BC₃²²⁺ as a long rectangle: a lower bound from the local energy, built term by term

An electron moves around these fixed nuclei, with positions (x, y, z) in bohr:
  1: charge 5 at (0.313, 0.156, 0)
  2: charge 6 at (0.313, −0.124, 0)
  3: charge 6 at (−0.247, 0.156, 0)
  4: charge 6 at (−0.247, −0.124, 0)
E is the ground-state energy. In atomic units, without the constant repulsion between the nuclei, H = −∇²/2 + V, where V is the sum over the nuclei of −(charge)/(distance from the nucleus). Write Δ for ∇².
A variational calculation with many Gaussians gives E ≈ −63.35 (computed). The task is to prove a lower bound without a basis set.

Terms that are alike share a coefficient, and are written as sums:
  Σ is over all the nuclei
  Σ_A is over nucleus 1
  Σ_B is over nucleus 2
  Σ_C is over nucleus 3
  Σ_D is over nucleus 4
  Σ_K is over the pair (1, 2), 0.28 apart
  Σ_L is over the pair (3, 4), 0.28 apart
  Σ_N is over the pair (2, 4), 0.56 apart
  Σ_O is over the pair (1, 4), 0.63 apart
  Σ_P is over the pair (2, 3), 0.63 apart
Inside a sum, a is the electron's distance from the first nucleus and b from the second. So |∇a| = 1 and Δa = 2/a, and c = ∇a·∇b is the cosine of the angle between the directions to the two nuclei. Also r² = x² + y² + z².

The local energy of φ = exp(−S) is
  W = Hφ/φ = V + ΔS/2 − |∇S|²/2.
For any state ψ, integration by parts gives ⟨ψ|H − W|ψ⟩ = ∫|∇ψ − ψ∇φ/φ|²/2 ≥ 0, so E ≥ inf W (Barta's inequality). Here S must be finite inside the region. It may have cusps, but no kink across a surface, which would add a delta function to W. W is concave in the coefficients of S, so optimizing them is a convex problem with one constraint for each configuration, and only a few constraints are active. Adding a multiple of f to S changes W at the rate Δf/2 − ∇S·∇f. It can raise the best bound by at most its coefficient times the sum of these rates, weighted by the active constraints' Lagrange multipliers. Limits are for ε → 0⁺. Where W diverges, the constraint is that its leading coefficient is not negative, and the rates are those of that coefficient. The rates use the printed coefficients. Multipliers and optimized values are only computed. The multipliers add up to 1, apart from those where W diverges, and negligible ones are left out. “Proved” means that W ≥ the bound was verified for all configurations by interval arithmetic on boxes, with 1/r as a coordinate far away, and with each pole bounded through its coefficient. Proved bounds are rounded down, and the gaps and their percentages come from the bounds and E as printed.

Start with S = α Σ_A(a) + β Σ_B(a) + γ Σ_C(a) + δ Σ_D(a), a product of orbitals on all the nuclei. W's poles at the nuclei must not be negative, so α ≥ 5, β ≥ 6, γ ≥ 6 and δ ≥ 6. But far away all the ∇a are parallel, so |∇S|² tends to at least 529, and the best bound is only −529/2. S needs each cusp only near its own nucleus.

Each new term comes from a scan of simple ones, with additive constants sized from the variational calculation. Every candidate in turn is added, with all the coefficients roughly optimized, and one is picked by how close its bound comes to the computed E, with a penalty for a long formula. The other candidates shown are sampled afterwards, favouring those that gain, but leaving out any that beat it or nearly tie. Pairs of the candidates shown are tried too, though some may be skipped. A pair is kept only if it looks clearly better than those tried that include the term picked and have no tiny coefficient. The search also tries dropping a term that it added earlier, or changing any additive constant in it. These tries are reported only when they are adopted.

Round 1. About 440 candidates are tried for a term ηf, including these:
  f = Σ_K(1/(0.1 + ab)), Δf = Σ_K(−2a/(b(0.1 + ab)²) − 2b/(a(0.1 + ab)²) − 2c/(0.1 + ab)² + 2a²/(0.1 + ab)³ + 2b²/(0.1 + ab)³ + 4abc/(0.1 + ab)³).
  f = x²/(0.1 + r²), Δf = 2/(0.1 + r²) − 14x²/(0.1 + r²)² + 8r²x²/(0.1 + r²)³.
  f = ln(Σ(exp(−5a))), for which, with m for the sum, ∇m = Σ((−5 exp(−5a))∇a), Δm = Σ((25 − 10/a) exp(−5a)) and Δf = Δm/m − |∇m|²/m².
  f = Σ_P((a − b)⁴), Δf = Σ_P(8(a − b)³/a − 8(a − b)³/b + 24(1 − c)(a − b)²).
With all the coefficients optimized again:
  f | best η | bound
  Σ_K(1/(0.1 + ab)) | −0.23 | −183.0
  x²/(0.1 + r²) | no gain (meaning under about 1% of what is left to gain)
  ln(Σ(exp(−5a))) | −1.6 | −66.4
  Σ_P((a − b)⁴) | −7.8 | −99.2
Keep ln(Σ(exp(−5a))), so that S = α Σ_A(a) + β Σ_B(a) + γ Σ_C(a) + δ Σ_D(a) + η ln(Σ(exp(−5a))).
With η = −1.56, δ = 0.5, γ = 0.55, β = 0.8 and α = −0.3, E ≥ −66.6 is proved, which leaves a gap of 3.3 to the computed E.

Round 2. About 410 candidates are tried for a term ζf, including these:
  f = ln(Σ_A(exp(−3a)) + Σ_B(exp(−3a)) + Σ_C(exp(−3a)) + 10 Σ_D(exp(−3a))).
  f = ln(2 Σ_A(exp(−6a)) + Σ_B(exp(−6a)) + Σ_C(exp(−6a)) + Σ_D(exp(−6a))).
  f = Σ_N((a − b)³), Δf = Σ_N(−6a²/b + 30a + 6b²/a − 30b − 12ac + 12bc).
  f = ln(0.5 Σ_A(exp(−6a)) + Σ_B(exp(−6a)) + Σ_C(exp(−6a)) + Σ_D(exp(−6a))).
With all the coefficients optimized again:
  f | best ζ | bound
  ln(Σ_A(exp(−3a)) + Σ_B(exp(−3a)) + Σ_C(exp(−3a)) + 10 Σ_D(exp(−3a))) | −1.3 | −65.8
  ln(2 Σ_A(exp(−6a)) + Σ_B(exp(−6a)) + Σ_C(exp(−6a)) + Σ_D(exp(−6a))) | 0.90 | −65.5
  Σ_N((a − b)³) | 0.35 | −66.2
  ln(0.5 Σ_A(exp(−6a)) + Σ_B(exp(−6a)) + Σ_C(exp(−6a)) + Σ_D(exp(−6a))) | no gain
Keep ln(2 Σ_A(exp(−6a)) + Σ_B(exp(−6a)) + Σ_C(exp(−6a)) + Σ_D(exp(−6a))), so that S = α Σ_A(a) + β Σ_B(a) + γ Σ_C(a) + δ Σ_D(a) + η ln(Σ(exp(−5a))) + ζ ln(2 Σ_A(exp(−6a)) + Σ_B(exp(−6a)) + Σ_C(exp(−6a)) + Σ_D(exp(−6a))).
With ζ = 0.9, η = −2.74, δ = 0.5, γ = 0.24, β = −0.2 and α = 0.47, E ≥ −65.6 is proved, which leaves a gap of 2.3.
At the optimum, the active constraints are:
  (1) (−0.222, −0.113, 0.133), 0.14 from nucleus 4: multiplier 0.39
  (2) (−0.178, −0.006, 0.135), 0.19 from nucleus 4: multiplier 0.33
  (3) (0.37, 0.05, 0.07), 0.14 from nucleus 1: multiplier 0.15
  (4) (−0.31, 0.18, 0), 0.067 from nucleus 3: multiplier 0.13

Round 3. About 400 candidates are tried for a term κf, including these:
  f = Σ_P((a − b)²), Δf = Σ_P(12 − 4a/b − 4b/a − 4c).
  f = z²/(0.05 + r²), Δf = 2/(0.05 + r²) − 14z²/(0.05 + r²)² + 8r²z²/(0.05 + r²)³.
  f = z²/(0.1 + r²), Δf = 2/(0.1 + r²) − 14z²/(0.1 + r²)² + 8r²z²/(0.1 + r²)³.
  f = Σ_O(1/(0.1 + ab)), Δf = Σ_O(−2a/(b(0.1 + ab)²) − 2b/(a(0.1 + ab)²) − 2c/(0.1 + ab)² + 2a²/(0.1 + ab)³ + 2b²/(0.1 + ab)³ + 4abc/(0.1 + ab)³).
  f = Σ_L(ab/(a + b)), Δf = Σ_L(2a/(b(a + b)) + 2b/(a(a + b)) + 2c/(a + b) − 2a(2 + c)/(a + b)² − 2b(2 + c)/(a + b)² + 4ab(1 + c)/(a + b)³).
  f = ln(Σ(1/(0.5 + a))), for which, with m for the sum, ∇m = Σ((−1/(0.5 + a)²)∇a), Δm = Σ(2/(0.5 + a)³ − 2/(a(0.5 + a)²)) and Δf = Δm/m − |∇m|²/m².
  f = Σ_L(ab/(0.05 + a + b)), Δf = Σ_L(2a/(b(0.05 + a + b)) + 2b/(a(0.05 + a + b)) + 2c/(0.05 + a + b) − 2a(2 + c)/(0.05 + a + b)² − 2b(2 + c)/(0.05 + a + b)² + 4ab(1 + c)/(0.05 + a + b)³).
With all the coefficients optimized again:
  f | rates at (1), (2), (3), (4) | weighted sum | best κ | bound
  Σ_P((a − b)²) | 2.9, 3.1, −2.7, −17 | −0.46 | no gain
  z²/(0.05 + r²) | −8.3, −12, 2.6, 5.6 | −6.1 | −0.020 | −65.37
  z²/(0.1 + r²) | −5.9, −6.9, 2.0, 4.4 | −3.7 | −0.040 | −65.38
  Σ_O(1/(0.1 + ab)) | 49, 19, 0.71, 59 | 33 | 0.0093 | −65.22
  Σ_L(ab/(a + b)) | −0.62, −0.66, −1.6, 3.0 | −0.31 | −0.32 | −65.41
  ln(Σ(1/(0.5 + a))) | 1.3, 0.016, −0.65, −0.44 | 0.36 | 1.6 | −64.93
  Σ_L(ab/(0.05 + a + b)) | −0.51, −0.53, −1.5, 2.9 | −0.22 | −0.34 | −65.43
Keep ln(Σ(1/(0.5 + a))), so that S = α Σ_A(a) + β Σ_B(a) + γ Σ_C(a) + δ Σ_D(a) + η ln(Σ(exp(−5a))) + ζ ln(2 Σ_A(exp(−6a)) + Σ_B(exp(−6a)) + Σ_C(exp(−6a)) + Σ_D(exp(−6a))) + κ ln(Σ(1/(0.5 + a))).
With κ = 1.6, ζ = 1, η = −3.102, δ = 0.6, γ = 0.48, β = −0.03 and α = 0.83, E ≥ −64.98 is proved, which leaves a gap of 1.6.
At the optimum, the active constraints are:
  (1) (−0.21, −0.04, 0.16), 0.18 from nucleus 4: multiplier 0.7
  (2) (0.361, 0.042, 0), 0.12 from nucleus 1: multiplier 0.16
  (3) (−0.3, 0.14, 0), 0.055 from nucleus 3: multiplier 0.08
  (4) (−0.33, −0.16, 0), 0.090 from nucleus 4: multiplier 0.04
  (5) (−1/ε, −0.2/ε, 0.1/ε), far away: multiplier 0.02
  (6) (0.313 + ε, −0.124, 0), on nucleus 2: εW → β − 3.7η − 4.19ζ − 0.782κ − 6 (to three digits), multiplier 0.091

Round 4. About 390 candidates are tried for a term νf, including these:
  f = Σ_K(a/(a + b)), Δf = Σ_K(2/(a(a + b)) − 2(2 + c)/(a + b)² − 2a/(b(a + b)²) + 4a(1 + c)/(a + b)³).
  f = y²/(0.05 + r²), Δf = 2/(0.05 + r²) − 14y²/(0.05 + r²)² + 8r²y²/(0.05 + r²)³.
  f = Σ_B(√(0.1 + a²)), Δf = Σ_B(3/√(0.1 + a²) − a²/((0.1 + a²)√(0.1 + a²))).
  f = ln(Σ_A(exp(−6a)) + 2 Σ_B(exp(−6a)) + Σ_C(exp(−6a)) + Σ_D(exp(−6a))).
  f = Σ_K(1/(a² + b²)), Δf = Σ_K(−12/(a² + b²)² + 8a²/(a² + b²)³ + 8b²/(a² + b²)³ + 16abc/(a² + b²)³).
  f = Σ_L(1/(a + b)), Δf = Σ_L(−2/(a(a + b)²) − 2/(b(a + b)²) + 4(1 + c)/(a + b)³).
With all the coefficients optimized again:
  f | rates at (1), (2), (3), (4), (5), (6) | weighted sum | best ν | bound
  Σ_K(a/(a + b)) | −0.11, 7.0, −0.26, −0.19, 0, −3.6 | 0.69 | no gain
  y²/(0.05 + r²) | 7.5, 5.3, 5.0, −1.5, 0, 0 | 6.4 | 0.075 | −64.59
  Σ_B(√(0.1 + a²)) | 0.18, 3.1, −4.6, −5.1, −11, 0 | −0.17 | no gain
  ln(Σ_A(exp(−6a)) + 2 Σ_B(exp(−6a)) + Σ_C(exp(−6a)) + Σ_D(exp(−6a))) | 10.3, −14.9, −44.5, −2.66, 68.3, −5.35 | 2.0 | 0.37 | −64.68
  Σ_K(1/(a² + b²)) | 14, −2000, 28, 27, 0, 0 | −310 | −0.00047 | −64.89
  Σ_L(1/(a + b)) | 31, 5.1, −72, 50, 0, 0 | 19 | 0.0071 | −64.85
Keep y²/(0.05 + r²), so that S = α Σ_A(a) + β Σ_B(a) + γ Σ_C(a) + δ Σ_D(a) + η ln(Σ(exp(−5a))) + ζ ln(2 Σ_A(exp(−6a)) + Σ_B(exp(−6a)) + Σ_C(exp(−6a)) + Σ_D(exp(−6a))) + κ ln(Σ(1/(0.5 + a))) + νy²/(0.05 + r²).
With ν = 0.075, κ = 1.6, ζ = 0.7, η = −2.71, δ = 0.6, γ = 0.55, β = 0.4 and α = 0.44, E ≥ −64.64 is proved, which leaves a gap of 1.3.
At the optimum, the active constraints with the largest multipliers are:
  (1) (−0.22, 0.02, 0.13), 0.19 from nucleus 3: multiplier 0.51
  (2) (−0.2, −0.25, 0), 0.13 from nucleus 4: multiplier 0.19
  (3) (0.35, 0.04, 0), 0.12 from nucleus 1: multiplier 0.13
  (4) (−0.317, 0.155, 0), 0.070 from nucleus 3: multiplier 0.09

Round 5. About 380 candidates are tried for a term τf, including these:
  f = y/(0.1 + r²), Δf = 8r²y/(0.1 + r²)³ − 10y/(0.1 + r²)².
  f = y/(0.01 + r²), Δf = 8r²y/(0.01 + r²)³ − 10y/(0.01 + r²)².
  f = ln(Σ_A(exp(−6a)) + 2 Σ_B(exp(−6a)) + Σ_C(exp(−6a)) + Σ_D(exp(−6a))).
  f = Σ_K((a − b)²), Δf = Σ_K(12 − 4a/b − 4b/a − 4c).
  f = Σ_L(ln(0.01 + ab)), Δf = Σ_L(2a/(b(0.01 + ab)) + 2b/(a(0.01 + ab)) + 2c/(0.01 + ab) − a²/(0.01 + ab)² − b²/(0.01 + ab)² − 2abc/(0.01 + ab)²).
With all the coefficients optimized again:
  f | best τ | bound
  y/(0.1 + r²) | no gain
  y/(0.01 + r²) | no gain
  ln(Σ_A(exp(−6a)) + 2 Σ_B(exp(−6a)) + Σ_C(exp(−6a)) + Σ_D(exp(−6a))) | 0.39 | −64.33
  Σ_K((a − b)²) | 0.44 | −64.46
  Σ_L(ln(0.01 + ab)) | −0.0021 | −64.57
Keep ln(Σ_A(exp(−6a)) + 2 Σ_B(exp(−6a)) + Σ_C(exp(−6a)) + Σ_D(exp(−6a))), so that S = α Σ_A(a) + β Σ_B(a) + γ Σ_C(a) + δ Σ_D(a) + η ln(Σ(exp(−5a))) + ζ ln(2 Σ_A(exp(−6a)) + Σ_B(exp(−6a)) + Σ_C(exp(−6a)) + Σ_D(exp(−6a))) + κ ln(Σ(1/(0.5 + a))) + νy²/(0.05 + r²) + τ ln(Σ_A(exp(−6a)) + 2 Σ_B(exp(−6a)) + Σ_C(exp(−6a)) + Σ_D(exp(−6a))).
With τ = 0.4, ν = 0.07, κ = 1.64, ζ = 0.7, η = −3.25, δ = 0.5, γ = 0.47, β = 0.39 and α = 0.335, E ≥ −64.36 is proved, which leaves a gap of 1.0.
At the optimum, the active constraints are:
  (1) (−0.201, 0.116, 0.135), 0.15 from nucleus 3: multiplier 0.52
  (2) (0.27, 0, 0.07), 0.15 from nucleus 2: multiplier 0.19
  (3) (−0.2, −0.24, 0), 0.13 from nucleus 4: multiplier 0.13
  (4) (−0.313, −0.143, 0), 0.069 from nucleus 4: multiplier 0.09
  (5) (−0.3, 0.18, 0), 0.058 from nucleus 3: multiplier 0.04
  (6) (−1/ε, −0.2/ε, 0.1/ε), far away: multiplier 0.03

Round 6. About 370 candidates are tried for a term ξf, including these:
  f = Σ_N(ln(a² + b²)), Δf = Σ_N(12/(a² + b²) − 4a²/(a² + b²)² − 4b²/(a² + b²)² − 8abc/(a² + b²)²).
  f = Σ_P(b/(0.5 + a)), Δf = Σ_P(2/(b(0.5 + a)) − 2b/(a(0.5 + a)²) − 2c/(0.5 + a)² + 2b/(0.5 + a)³).
  f = ln(0.03 Σ_A(exp(−6a)) + Σ_B(exp(−6a)) + Σ_C(exp(−6a)) + Σ_D(exp(−6a))).
  f = Σ_N(ln(0.05 + (a − b)²)), Δf = Σ_N(4(a − b)/(a(0.05 + (a − b)²)) − 4(a − b)/(b(0.05 + (a − b)²)) + 4(1 − c)/(0.05 + (a − b)²) + 8(a − b)²(c − 1)/(0.05 + (a − b)²)²).
With all the coefficients optimized again:
  f | rates at (1), (2), (3), (4), (5), (6) | weighted sum | best ξ | bound
  Σ_N(ln(a² + b²)) | −1.7, 8.7, 5.0, −17, −21, 0 | −0.95 | −0.018 | −64.31
  Σ_P(b/(0.5 + a)) | 1.4, −0.42, −5.7, −0.68, 7.2, 0 | 0.13 | no gain
  ln(0.03 Σ_A(exp(−6a)) + Σ_B(exp(−6a)) + Σ_C(exp(−6a)) + Σ_D(exp(−6a))) | 3.5, −18, 7.2, −24, −37, 68 | −2.3 | −0.19 | −64.03
  Σ_N(ln(0.05 + (a − b)²)) | 2.0, −18, −1.2, −38, −18, 0 | −6.7 | −0.018 | −64.23
Keep ln(0.03 Σ_A(exp(−6a)) + Σ_B(exp(−6a)) + Σ_C(exp(−6a)) + Σ_D(exp(−6a))), so that S = α Σ_A(a) + β Σ_B(a) + γ Σ_C(a) + δ Σ_D(a) + η ln(Σ(exp(−5a))) + ζ ln(2 Σ_A(exp(−6a)) + Σ_B(exp(−6a)) + Σ_C(exp(−6a)) + Σ_D(exp(−6a))) + κ ln(Σ(1/(0.5 + a))) + νy²/(0.05 + r²) + τ ln(Σ_A(exp(−6a)) + 2 Σ_B(exp(−6a)) + Σ_C(exp(−6a)) + Σ_D(exp(−6a))) + ξ ln(0.03 Σ_A(exp(−6a)) + Σ_B(exp(−6a)) + Σ_C(exp(−6a)) + Σ_D(exp(−6a))).
With ξ = −0.2, τ = 0.63, ν = 0.07, κ = 1.6, ζ = 0.57, η = −3.103, δ = 0.52, γ = 0.5, β = 0.42 and α = 0.34, E ≥ −64.07 is proved, which leaves a gap of 0.72.

In all, S = 0.34 Σ_A(a) + 0.42 Σ_B(a) + 0.5 Σ_C(a) + 0.52 Σ_D(a) − 3.103 ln(Σ(exp(−5a))) + 0.57 ln(2 Σ_A(exp(−6a)) + Σ_B(exp(−6a)) + Σ_C(exp(−6a)) + Σ_D(exp(−6a))) + 1.6 ln(Σ(1/(0.5 + a))) + 0.07y²/(0.05 + r²) + 0.63 ln(Σ_A(exp(−6a)) + 2 Σ_B(exp(−6a)) + Σ_C(exp(−6a)) + Σ_D(exp(−6a))) − 0.2 ln(0.03 Σ_A(exp(−6a)) + Σ_B(exp(−6a)) + Σ_C(exp(−6a)) + Σ_D(exp(−6a)))
gives E ≥ −64.07. The gap is 1.1% of the binding energy, −E.